A ladder of bounds on the lowest ¹Ag, ³B₃u and ¹B₃u levels of He₂H₃⁵⁺ (centred square, R = 1.5 bohr)

Two electrons move in the continuum around fixed nuclei: He(1), H(2), He(2) and H(3) go round a square, at a distance R from H(1) at its centre, where R = 1.5. In atomic units Ĥ = h₁ + h₂ + 1/r₁₂, with h = −∇²/2 − 1/r_H(1) − 2/r_He(1) − 1/r_H(2) − 2/r_He(2) − 1/r_H(3). Energies omit the nuclear repulsion, 2·1/1.5 + 2·2/1.5 + 4·2/2.121 + 1/3 + 4/3 ≈ 9.438. The point group is D2h, with H(1) at (0, 0, 0), He(1) at (1.50, 0, 0) and H(2) at (0, 1.50, 0) and the others placed by symmetry. In each of the sectors ¹Ag (totally symmetric), ³B₃u (transforming like x) and ¹B₃u, the levels are E₀ ≤ E₁ ≤ …, with each multiplet counted once. Enclose E₀.

Bounds are rounded outwards (lower ones and ρ down, upper ones up). Percentage gaps come from the printed numbers.

The simplest bound unites the centres. With the hydrogen-like g_A = −∇²/2 − 7/r_A, h = (1/7)g_H(1) + (2/7)g_He(1) + (1/7)g_H(2) + (2/7)g_He(2) + (1/7)g_H(3), so dropping the repulsion and filling each g's shells gives at least −49 for singlets (1s²) and −30.625 for triplets (1s 2s). The states of h below −1.16 are counted by the eigenvalues above 1 of its Birman–Schwinger kernel. Expanding that in 1925 Sturmians, with a bound on the rest, shows that eigenvalue number 28 is at most 0.999, so there are only 27: 7×ag + 5×b₃u + 4×b₂u + 4×b₁u + 2×b₁g + 2×b₂g + 2×b₃g + au. Gaussian orbitals |i⟩ approximate those, and 2×b₃u + 2×b₂u + b₁u + 3×ag + b₁g + b₂g + b₃g more allow for correlation. Bounds on their residuals prove h ≥ Σ eᵢ|i⟩⟨i| − 1.16(1 − P), where P projects on all 38. These are the main ones used below, with their radius about the centre of charge, their mean inverse distance from each kind of centre (which shows where they sit) and their e:

orbital | √⟨r²⟩ | ⟨1/r_H(1)⟩ | ⟨1/r_He(1)⟩ | ⟨1/r_H(2)⟩ | e
1ag | 1.33 | 1.06 | 0.95 | 0.59 | −4.635
1b₃u | 1.60 | 0.71 | 1.21 | 0.49 | −4.281
2ag | 1.54 | 1.01 | 0.95 | 0.62 | −3.448
3ag | 2.0 | 0.83 | 0.48 | 0.76 | −2.579
2b₃u | 2.7 | 0.53 | 0.53 | 0.39 | −1.973

¹Ag has 10·11/2 (ag⊗ag) + 7·8/2 (b₃u⊗b₃u) + 6·7/2 (b₂u⊗b₂u) + 5·6/2 (b₁u⊗b₁u) + 3·4/2 (b₁g⊗b₁g) + 3·4/2 (b₂g⊗b₂g) + 3·4/2 (b₃g⊗b₃g) + 1·2/2 (au⊗au) = 138 configurations. ³B₃u has 10·7 (ag⊗b₃u) + 6·3 (b₂u⊗b₁g) + 5·3 (b₁u⊗b₂g) + 3·1 (b₃g⊗au) = 106 configurations. ¹B₃u has 10·7 (ag⊗b₃u) + 6·3 (b₂u⊗b₁g) + 5·3 (b₁u⊗b₂g) + 3·1 (b₃g⊗au) = 106 configurations. Without repulsion a configuration has its bare energy, the sum of its e. A state with an electron outside P is only known to lie above −4.635 − 1.16 = −5.795, a ceiling on every bound from these orbitals. Bazley's projection restores part of the repulsion: by Cauchy–Schwarz, 1/r₁₂ is at least the operator that is (Q r₁₂ Q)⁻¹ on a set Q of configurations and 0 elsewhere, so that replacement lowers every level.

Alone in Q, a configuration is lifted by 1/⟨r₁₂⟩, which is less than its true ⟨1/r₁₂⟩, while the others stay at their bare energies. The lowest few are:

sector | configuration | bare | ⟨r₁₂⟩ | bare + 1/⟨r₁₂⟩ | ⟨1/r₁₂⟩
¹Ag | (1ag)² | −4.635 − 4.635 = −9.270 | 1.700 | −8.68 | 0.802
¹Ag | (1b₃u)² | −4.281 − 4.281 = −8.562 | 1.967 | −8.05 | 0.846
¹Ag | 1ag 2ag | −4.635 − 3.448 = −8.083 | 1.742 | −7.51 | 0.906
¹Ag | 1ag 3ag | −4.635 − 2.579 = −7.214 | 2.190 | −6.76 | 0.619
³B₃u | 1ag 1b₃u | −4.635 − 4.281 = −8.916 | 2.482 | −8.51 | 0.451
³B₃u | 1b₃u 2ag | −4.281 − 3.448 = −7.729 | 2.389 | −7.31 | 0.513
³B₃u | 1b₃u 3ag | −4.281 − 2.579 = −6.860 | 2.416 | −6.45 | 0.480
³B₃u | 1ag 2b₃u | −4.635 − 1.973 = −6.608 | 2.750 | −6.24 | 0.459
¹B₃u | 1ag 1b₃u | −4.635 − 4.281 = −8.916 | 1.251 | −8.12 | 1.09
¹B₃u | 1b₃u 2ag | −4.281 − 3.448 = −7.729 | 1.587 | −7.10 | 0.940
¹B₃u | 1b₃u 3ag | −4.281 − 2.579 = −6.860 | 2.391 | −6.44 | 0.500
¹B₃u | 1ag 2b₃u | −4.635 − 1.973 = −6.608 | 2.712 | −6.24 | 0.542

With Q made of all configurations of the lowest orbitals (29 s in all), each sector's first two levels are bounded as follows:

orbitals | size of Q in ¹Ag | E₀ ≥ | E₁ ≥ | size of Q in ³B₃u | E₀ ≥ | E₁ ≥ | size of Q in ¹B₃u | E₀ ≥ | E₁ ≥
1 | 1 | −8.682 | −8.562 | 0 | −8.916 | −7.729 | 0 | −8.916 | −7.729
2 | 2 | −8.670 | −8.083 | 1 | −8.514 | −7.729 | 1 | −8.117 | −7.729
3 | 4 | −8.664 | −7.919 | 2 | −8.498 | −7.276 | 2 | −8.094 | −7.005
4 | 5 | −8.660 | −7.916 | 2 | −8.498 | −7.276 | 2 | −8.094 | −7.005
6 | 9 | −8.646 | −7.910 | 3 | −8.494 | −7.275 | 3 | −8.092 | −7.004
9 | 15 | −8.644 | −7.906 | 6 | −8.493 | −7.274 | 6 | −8.084 | −7.002
13 | 23 | −8.644 | −7.894 | 15 | −8.489 | −7.250 | 15 | −8.065 | −6.972
27 | 73 | −8.639 | −7.886 | 53 | −8.487 | −7.243 | 53 | −8.054 | −6.956
32 | 103 | −8.637 | −7.878 | 72 | −8.487 | −7.238 | 72 | −8.046 | −6.927
38 | 138 | −8.632 | −7.864 | 106 | −8.484 | −7.230 | 106 | −8.024 | −6.912

For a normalized ψ of K symmetrized correlated Gaussians, λ = ⟨Ĥ⟩ is an upper bound and r = (Ĥ − λ)ψ is the residual. If λ < ρ ≤ E₁, then (Ĥ − E₀)(Ĥ − ρ) ≥ 0, which gives Temple's E₀ ≥ λ − ‖r‖²/(ρ − λ). Even with half its kinetic energy, h is certified to stay above −7.6. So with T the electrons' kinetic energy and any s > 0, Ĥ + c ≥ (T + s)/2 for c = 15.2 + s/2. Dividing the product by Ĥ + c discounts the residual's short wavelengths, and gives the weighted bound E₀ ≥ λ − μ(ρ + c)/(ρ − λ) for a certified μ ≥ 2⟨r|(T + s)⁻¹|r⟩. Both norms are rounded up far enough to cover the rounding of λ.

¹Ag has ρ = −7.864, s = 2 and c = 16.2:

K | λ | ‖r‖² | μ | Temple's bound | weighted bound | seconds
4 | −8.503 | 5.03 | 0.153 | −16.38 | −10.499 | 0.1
8 | −8.570 | 3.61 | 0.0557 | −13.69 | −9.228 | 0.3
16 | −8.589 | 2.50 | 0.0146 | −12.04 | −8.757 | 0.7
32 | −8.5942 | 1.11 | 0.00264 | −10.12 | −8.6244 | 1.9
64 | −8.59519 | 0.408 | 0.000372 | −9.154 | −8.59944 | 6.3
128 | −8.595313 | 0.191 | 3.56×10⁻⁵ | −8.857 | −8.595719 | 26
256 | −8.5953247 | 0.0735 | 3.94×10⁻⁶ | −8.696 | −8.5953697 | 130

In the last row ρ − λ = 0.7313247, so the weighted bound subtracts 3.94×10⁻⁶·8.336/0.7313247 ≤ 0.0000450.

³B₃u has ρ = −7.23, s = 5 and c = 17.7:

K | λ | ‖r‖² | μ | Temple's bound | weighted bound | seconds
4 | −8.401 | 5.60 | 0.0889 | −13.19 | −9.196 | 0.2
8 | −8.445 | 3.30 | 0.0218 | −11.17 | −8.633 | 0.4
16 | −8.4549 | 2.12 | 0.00521 | −10.19 | −8.4995 | 0.9
32 | −8.45705 | 0.832 | 0.000954 | −9.136 | −8.46520 | 2.6
64 | −8.457426 | 0.359 | 0.000104 | −8.750 | −8.458314 | 9.5
128 | −8.4574669 | 0.154 | 1.15×10⁻⁵ | −8.583 | −8.4575650 | 33
256 | −8.4574708 | 0.0678 | 1.72×10⁻⁶ | −8.5128 | −8.4574855 | 120

In the last row ρ − λ = 1.2274708, so the weighted bound subtracts 1.72×10⁻⁶·10.47/1.2274708 ≤ 0.0000147.

¹B₃u has ρ = −6.912, s = 5 and c = 17.7:

K | λ | ‖r‖² | μ | Temple's bound | weighted bound | seconds
4 | −7.889 | 4.72 | 0.0982 | −12.73 | −8.974 | 0.1
8 | −7.928 | 3.03 | 0.0478 | −10.92 | −8.436 | 0.3
16 | −7.952 | 1.99 | 0.0121 | −9.87 | −8.078 | 0.8
32 | −7.9575 | 0.998 | 0.00226 | −8.913 | −7.9809 | 2.2
64 | −7.95846 | 0.426 | 0.000298 | −8.366 | −7.96154 | 6.5
128 | −7.958568 | 0.208 | 3.52×10⁻⁵ | −8.158 | −7.958931 | 32
256 | −7.9585810 | 0.0704 | 3.69×10⁻⁶ | −8.0259 | −7.9586191 | 110

In the last row ρ − λ = 1.0465810, so the weighted bound subtracts 3.69×10⁻⁶·10.788/1.0465810 ≤ 0.0000381.

Here are the lower bounds together. In brackets is each one's gap to the best upper bound, relative to the ionization energy (the ion's ground energy, from a separate trial function, less this level's upper bound: −4.624 + 8.595 = 3.971 for ¹Ag, −4.624 + 8.457 = 3.833 for ³B₃u, −4.624 + 7.958 = 3.334 for ¹B₃u).

method | ¹Ag | ³B₃u | ¹B₃u
united centres | −49 (1017%) | −30.625 (578%) | −49 (1231%)
bare | −9.270 (17%) | −8.916 (12%) | −8.916 (29%)
Bazley, one configuration | −8.682 (2.2%) | −8.514 (1.5%) | −8.117 (4.8%)
Bazley, 38 orbitals | −8.632 (0.92%) | −8.484 (0.69%) | −8.024 (2.0%)
Temple | −8.696 (2.5%) | −8.5128 (1.4%) | −8.0259 (2.0%)
weighted | −8.5953697 (0.0011%) | −8.4574855 (0.00038%) | −7.9586191 (0.0011%)
E₀ ∈ | [−8.5953697, −8.5953247] | [−8.4574855, −8.4574708] | [−7.9586191, −7.9585810]

³B₃u − ¹Ag is in [0.1378392, 0.1378989], and the first row whose bound on ³B₃u proves that order is "Bazley, one configuration". ¹B₃u − ¹Ag is in [0.6367056, 0.6367887], and the first row whose bound on ¹B₃u proves that order is "Bazley, one configuration". Adding at least 9.437 for the centres puts ¹Ag above 0.841, at least 4.841 above separated ground-state He⁺ + He⁺ + H⁺ + H⁺ + H⁺ (−2 − 2 = −4). Adding at least 9.437 for the centres puts ³B₃u above 0.979, at least 4.979 above separated ground-state He⁺ + He⁺ + H⁺ + H⁺ + H⁺. The lowest triplet is ³B₃u, as the same methods give ³Ag ≥ −7.526, ³B₂u ≥ −7.398, ³B₁g ≥ −7.060 and at least −6.908 in every other sector. The last trial functions have these means, which are not bounds (Σ runs over the electrons, and equivalent centres are averaged):

state | kinetic energy | r₁₂ | 1/r₁₂ | Σ1/r_H(1) | Σ1/r_He(1) | Σ1/r_H(2)
¹Ag | 3.065 | 2.26 | 0.542 | 1.896 | 2.017 | 1.119
³B₃u | 3.739 | 2.62 | 0.420 | 1.671 | 2.212 | 1.048
¹B₃u | 3.156 | 1.58 | 0.807 | 1.908 | 1.939 | 1.130